Ising model on the trillium lattice, with J₁, J₂, J₃ and J₄

The infinite trillium lattice has sites (2,1,−1), (0,0,0), (−1,2,1), (1,−1,2), repeated with periods (4,0,0), (0,4,0) and (0,0,4), with metric R² = x² + y² + z². Each site has a spin σ = ±1, and H = Σ J σᵢσⱼ, counting each pair once, with couplings labelled by symmetry class.

class | R² | example | pairs per site
1 | 6 | (2,1,−1) to (0,0,0) | 3
2 | 14 | (0,0,0) to (3,2,1) | 6
3 | 16 | (0,0,0) to (4,0,0) | 3
4 | 22 | (0,0,0) to (−3,3,2) | 3

Bound the ground-state energy per site, E₀, for (J₁, J₂, J₃, J₄) = (−3, 2, −1, 2), (3, 3, 2, 1), (3, −1, −1, −1), (3, −1, 1, 1) and (12, −2, 2, −3).

With spatial averages C = ⟨σᵢσⱼ⟩, the energy per site is E = 3J₁C₁ + 6J₂C₂ + 3J₃C₃ + 3J₄C₄. An inequality that holds in every state of a small cluster can be averaged over all the cluster's symmetry images. That makes it a linear constraint on these moments in any configuration, periodic or not. Below, a, b, c, … are the values on a cluster's sites, in order, and brackets give the classes of their pairs. Each step adds a constraint that the last optimum violates, and minimizes E again. The steps were picked from a wider search, with the final certificate known.

For (−3, 2, −1, 2), E = −9C₁ + 12C₂ − 3C₃ + 6C₄. Term by term, E ≥ −30 at the moments (C₁, C₂, C₃, C₄) = (1, −1, 1, −1).
On the triangle a (2,1,−1), b (0,0,0), c (−1,−2,1) [ab, bc in class 1; ac in 4], ⟨(a−b+c)²⟩ = 3 − 4C₁ + 2C₄ ≥ 1, as the sum is odd, so L₁ = 1 − 2C₁ + C₄ ≥ 0. It was −2 at the last optimum; now linear programming gives E ≥ −21 at (0, −1, 1, −1).
On the equilateral triangle a (1,3,−2), b (0,0,0), c (3,2,1) [all pairs in class 2], (a+b+c)² ≥ 1 gives L₂ = 1 + 3C₂ ≥ 0. It was −2; now E ≥ −13 at (0, −1/3, 1, −1).
On (0,0,0), (4,0,0), (3,2,1) [bc in 1; ac in 2; ab in 3], (a−b+c)² ≥ 1 gives L₃ = 1 − C₁ + C₂ − C₃ ≥ 0. It was −1/3; now E ≥ −12 at (0, −1/3, 2/3, −1).
On (0,0,0), (4,0,0), (2,−3,3) [ab in 3; ac, bc in 4], (a+b+c)² ≥ 1 gives L₄ = 1 + C₃ + 2C₄ ≥ 0. It was −1/3; now E ≥ −34/3 at (1/9, −1/3, 5/9, −7/9).
The certificate is E + 34/3 = 2L₁ + (7/3)L₂ + 5L₃ + 2L₄, in which no term is negative. From above, a search of periodic cells suggests σ = −1 only where z ≡ 0, 1, 2 mod 6 (12-site cell). Per cell 16 of 36, 48 of 72, 8 of 36 and 32 of 36 pairs are antiparallel, which matches the optimum, so E₀ = −34/3.
Relative to the ordering energy (a uniformly random configuration’s energy minus this one’s), 34/3, the gap went 165%, 85%, 15%, 5.9%, 0, and dropping one constraint reopens it to 24% (L₁), 41% (L₂), 15% (L₃) or 5.9% (L₄). For general couplings the multipliers are 2J₃ − 2J₁ − J₄ on L₁, (6J₂ + 4J₃ − J₁ − 2J₄)/3 on L₂, J₁ − 4J₃ + 2J₄ on L₃ and J₁ − J₃ + 2J₄ on L₄. Varying J₂ alone, the proof holds for J₂ ≥ 5/6.

For (3, 3, 2, 1), E = 9C₁ + 18C₂ + 6C₃ + 3C₄. With L₁ to L₄, E ≥ −21 at (−1, −1/3, −1, 0).
On (2,1,−1), (0,0,0), (4,0,0) [ab, ac in 1; bc in 3], (a+b+c)² ≥ 1 gives L₅ = 1 + 2C₁ + C₃ ≥ 0. It was −2; now E ≥ −12 at (−1, −1/3, 1, −1).
On a (1,−1,−2), b (1,3,−2), c (0,0,0), d (4,0,0), e (3,2,1) [ac, de in 1; ad, bc, be, ce in 2; ab, cd in 3; ae, bd in 4], ⟨(a+b+c+d+e)²⟩ = 5 + 4C₁ + 8C₂ + 4C₃ + 4C₄ ≥ 1, so L₆ = 1 + C₁ + 2C₂ + C₃ + C₄ ≥ 0. It was −2/3; now E ≥ −10 at (−1, −1/3, 1, −1/3).
On a (2,1,−1), b (0,0,0), c (4,0,0), d (3,−2,1), e (3,2,1), f (1,−1,2), g (2,1,3) [ab, ac, ae, bf, cd, ce, df, eg, fg in 1; ad, af, bd, be, bg, cf, cg, dg, ef in 2; ag, bc, de in 3], ⟨(a+b+c+d+e+f+g)²⟩ = 7 + 18C₁ + 18C₂ + 6C₃ ≥ 1, so L₇ = 1 + 3C₁ + 3C₂ + C₃ ≥ 0. It was −2; now E ≥ −8 at (1/3, −1/3, −1, 1/3).
On a (1,−1,−2), b (−2,1,−1), c (2,1,−1), d (0,0,0), e (−1,−2,1), f (−1,2,1), g (1,−1,2) [ac, ad, bd, bf, cd, de, df, dg, eg in 1; ab, ae, be, cf, cg, fg in 2; ag, bc, ef in 3; af, bg, ce in 4], ⟨(a+b+c−d+e+f+g)²⟩ = 7 − 6C₁ + 12C₂ + 6C₃ + 6C₄ ≥ 1, so L₈ = 1 − C₁ + 2C₂ + C₃ + C₄ ≥ 0. It was −2/3; now E ≥ −7 at (0, −1/3, 0, −1/3).
The certificate is E + 7 = L₂ + (3/2)L₆ + 3L₇ + (3/2)L₈. Take σ = −1 only at (2,1,−5), (1,3,−2), (2,1,−1), (0,0,0), (−5,−2,1), (3,6,1), (3,10,1), (1,−9,2), (1,−1,2), (2,1,3), (0,0,4), (0,0,8), with periods (4,0,4), (0,4,4), (8,8,−8) (24-site cell). Per cell 36 of 72, 96 of 144, 36 of 72 and 48 of 72 pairs are antiparallel, which matches the optimum, so E₀ = −7.
Relative to the ordering energy, 7, the gap went 200%, 71%, 43%, 14%, 0, and dropping one constraint reopens it to 7.1% (L₂), 2.9% (L₆), 43% (L₇) or 14% (L₈). As C₁ = (1/2)L₆ − (1/2)L₈, any configuration within ε of E₀ has −(1/3)ε ≤ C₁ ≤ (1/3)ε.

For (3, −1, −1, −1), E = 9C₁ − 6C₂ − 3C₃ − 3C₄. With L₁ to L₈, E ≥ −21 at (−1, 1, 1, 1).
On the sites of L₃, (b+c−a)² ≥ 1 gives L₉ = 1 + C₁ − C₂ − C₃ ≥ 0. It was −2; now E ≥ −11 at (−1/3, 1, −1/3, 1).
On (1,−1,−2), (0,0,0), (3,2,1) [ab in 1; bc in 2; ac in 4], (a+b−c)² ≥ 1 gives L₁₀ = 1 + C₁ − C₂ − C₄ ≥ 0. It was −4/3; now E ≥ −39/5 at (−3/5, 1/5, 1/5, 1/5).
On (−2,1,−1), (0,0,0), (−1,2,1) [all pairs in class 1], (a+b+c)² ≥ 1 gives L₁₁ = 1 + 3C₁ ≥ 0. It was −4/5; now E ≥ −7 at (−1/3, 1, −1/3, −1/3).
The certificate is E + 7 = 3L₉ + 3L₁₀ + L₁₁. Take σ = −1 only where z ≡ 0 mod 3 (12-site cell). Per cell 24 of 36, 32 of 72, 8 of 36 and 8 of 36 pairs are antiparallel, and the moments are (−1/3, 1/9, 5/9, 5/9), so E₀ = −7.
Relative to the ordering energy, 7, the gap went 200%, 57%, 11%, 0, and dropping one constraint reopens it to 57% (L₉), 57% (L₁₀) or 11% (L₁₁). The simpler choice of σ = −1 only where x ≡ 1 mod 2 (4-site cell) has moments (−1/3, −1/3, 1, −1/3), so the certificate's nonzero term is L₁₀ = 4/3, and it lies 3·(4/3) = 4 above the lower bound.

For (3, −1, 1, 1), E = 9C₁ − 6C₂ + 3C₃ + 3C₄. With L₁ to L₁₁, E ≥ −11 at (−1/3, 1, −1/3, −1/3).
On (0,0,0), (4,0,0), (2,1,3) [ac, bc in 2; ab in 3], (a+b−c)² ≥ 1 gives L₁₂ = 1 − 2C₂ + C₃ ≥ 0. It was −4/3; now E ≥ −23/3 at (−1/3, 5/9, 1/9, −5/9).
On the sites of L₁, (a+b+c)² ≥ 1 gives L₁₃ = 1 + 2C₁ + C₄ ≥ 0. It was −2/9; now E ≥ −7 at (−1/3, 5/9, 1/9, −1/3).
The certificate is E + 7 = L₁₁ + 3L₁₂ + 3L₁₃. Take σ = −1 only where 2x + y + z ≡ 0, 1, 3 mod 8 (8-site cell). Per cell 16 of 24, 16 of 48, 16 of 24 and 16 of 24 pairs are antiparallel, and the moments are (−1/3, 1/3, −1/3, −1/3), so E₀ = −7.
Relative to the ordering energy, 7, the gap went 57%, 9.5%, 0, and dropping one constraint reopens it to 7.1% (L₁₁), 57% (L₁₂) or 9.5% (L₁₃). The simpler choice of σ = −1 only where x ≡ 1 mod 2 (4-site cell) has moments (−1/3, −1/3, 1, −1/3), so the certificate's nonzero term is L₁₂ = 8/3, and it lies 3·(8/3) = 8 above the lower bound.

For (12, −2, 2, −3), E = 36C₁ − 12C₂ + 6C₃ − 9C₄. With L₁ to L₁₃, E ≥ −21 at (−1/3, 1/3, −1/3, 1/3).
On a (0,0,0), b (4,0,0), c (−1,−2,1), d (1,3,2), e (2,1,3) [ac, de in 1; ad, ae, be in 2; ab in 3; bd, ce in 4; bc, cd in a further class 5, with R² = 30], ⟨(a+b+c−d−e)²⟩ = 5 + 4C₁ − 6C₂ + 2C₃ − 4C₄ ≥ 1, so L₁₄ = 2 + 2C₁ − 3C₂ + C₃ − 2C₄ ≥ 0. It was −2/3; now E ≥ −55/3 at (−1/3, 1/9, −1/3, 1/3).
On a (1,−1,−2), b (−2,1,−1), c (2,1,−1), d (0,0,0), e (4,0,0), f (0,4,0), g (−1,−2,1), k (−1,2,1), l (3,2,1), m (1,−1,2), o (1,3,2), p (2,1,3), r (0,0,4), add these lines, whose means follow the arrows:
  4(cl + ko + lo + lp + mp + op) + 2(ce + fk + mr) + ac + ad + bd + bk + cd + dg + dk + dm + el + fo + gm + pr → 42C₁
  −(ab + ae + ag + bf + bg + cf + ck + cm + co + em + ep + fl + gr + km + kp + kr + lm + or) → −18C₂
  3(am + bc + cp + gk + kl + mo) → 18C₃
  −2(al + bo + eo + fp + gp + lr) − 3(ak + bm + cg) → −21C₄
  2(ap + bl + go) − (af + br + cr + eg + ek + fm) → 0, in class 5
Over 2¹³ states the least sum is −27, so L₁₅ = 9 + 14C₁ − 6C₂ + 6C₃ − 7C₄ ≥ 0. It was −2/3; now E ≥ −163/9 at (−1/3, 7/27, −1/3, 1/9).
On a (0,0,−4), b (−1,−2,−3), c (−3,−1,−2), d (1,−1,−2), e (−2,−3,−1), f (−2,1,−1), g (2,1,−1), k (0,−4,0), l (−4,0,0), m (0,0,0), o (4,0,0), p (0,4,0), r (−1,−2,1), s (−1,2,1), t (3,2,1), u (1,−1,2), v (1,3,2), w (2,1,3), β (0,0,4), add:
  2(bc + be + ce + tv + tw + vw) + ad + dg + dm + fl + fm + fs + gm + go + kr + mr + ms + mu + ps + ru + uβ → 27C₁
  −(ac + bf + bk + cr + de + df + dr + el + fr + gs + gu + gv + ow + pt + su + sw + tu + vβ) − 2(bm + cm + em + mt + mv + mw) → −30C₂
  am + du + fg + km + lm + mo + mp + mβ + rs → 9C₃
  −(ae + bg + bl + ck + cs + dt + eu + fv + ov + pw + rw + tβ) − 2(ds + fu + gr) → −18C₄
Over 2¹⁹ states the least sum is −20, so L₁₆ = 20 + 27C₁ − 30C₂ + 9C₃ − 18C₄ ≥ 0. It was −16/9; now E ≥ −299/17 at (−1/3, 7/51, −1/3, 11/51).
The certificate is E + 299/17 = (3/17)L₅ + (115/17)L₁₁ + (9/17)L₁₅ + (5/17)L₁₆. Take σ = −1 only at (2,1,−9), (2,5,−5), (0,0,−4), (3,−2,−3), (3,2,−3), (−1,6,−3), (−3,−1,−2), (−3,3,−2), (1,3,−2), (−2,−3,−1), (2,−3,−1), (6,1,−1), (2,5,−1), (0,0,0), (4,0,0), (4,4,0), (0,12,0), (−5,−2,1), (−1,2,1), (−1,6,1), (3,10,1), (−3,−5,2), (1,−5,2), (1,−1,2), (−3,3,2), (5,3,2), (1,7,2), (5,7,2), (−2,−3,3), (2,1,3), (6,1,3), (−4,0,4), (−4,4,4), (0,4,4), (−1,−2,5), (3,−2,5), (−1,2,5), (1,−5,6), (−3,−1,6), (2,1,7), (0,0,8), (0,0,12), with periods (8,0,8), (0,8,8), (8,8,−8) (96-site cell). Per cell 192 of 288, 252 of 576, 168 of 288 and 102 of 288 pairs are antiparallel, and the moments are (−1/3, 1/8, −1/6, 7/24), so −299/17 ≤ E₀ ≤ −137/8. The gap, (3/17)·(1/6) + (9/17)·(13/24) + (5/17)·(1/2) = 63/136, comes from L₅ = 1/6, L₁₅ = 13/24 and L₁₆ = 1/2. The search did not close it.
Relative to the ordering energy, 137/8, the gap went 23%, 7.1%, 5.8%, 2.7%, and dropping one constraint widens it to 2.9% (L₅), 29% (L₁₁), 3.2% (L₁₅) or 5.8% (L₁₆). The simpler choice of σ = −1 only at (2,1,−1), (2,5,−1), (0,−4,0), (0,0,0), (4,4,0), (3,−2,1), (−1,2,1), (7,2,1), (1,−1,2), (1,3,2), (2,5,3), (1,−1,6), with periods (4,0,4), (−4,4,4), (4,8,−4) (24-site cell) has moments (−1/3, 1/9, −2/9, 2/9), so the certificate's nonzero terms are L₅ = 1/9, L₁₅ = 7/9 and L₁₆ = 5/3, and it lies (3/17)·(1/9) + (9/17)·(7/9) + (5/17)·(5/3) = 47/51 above the lower bound.

The searches whose results were kept took 3 s.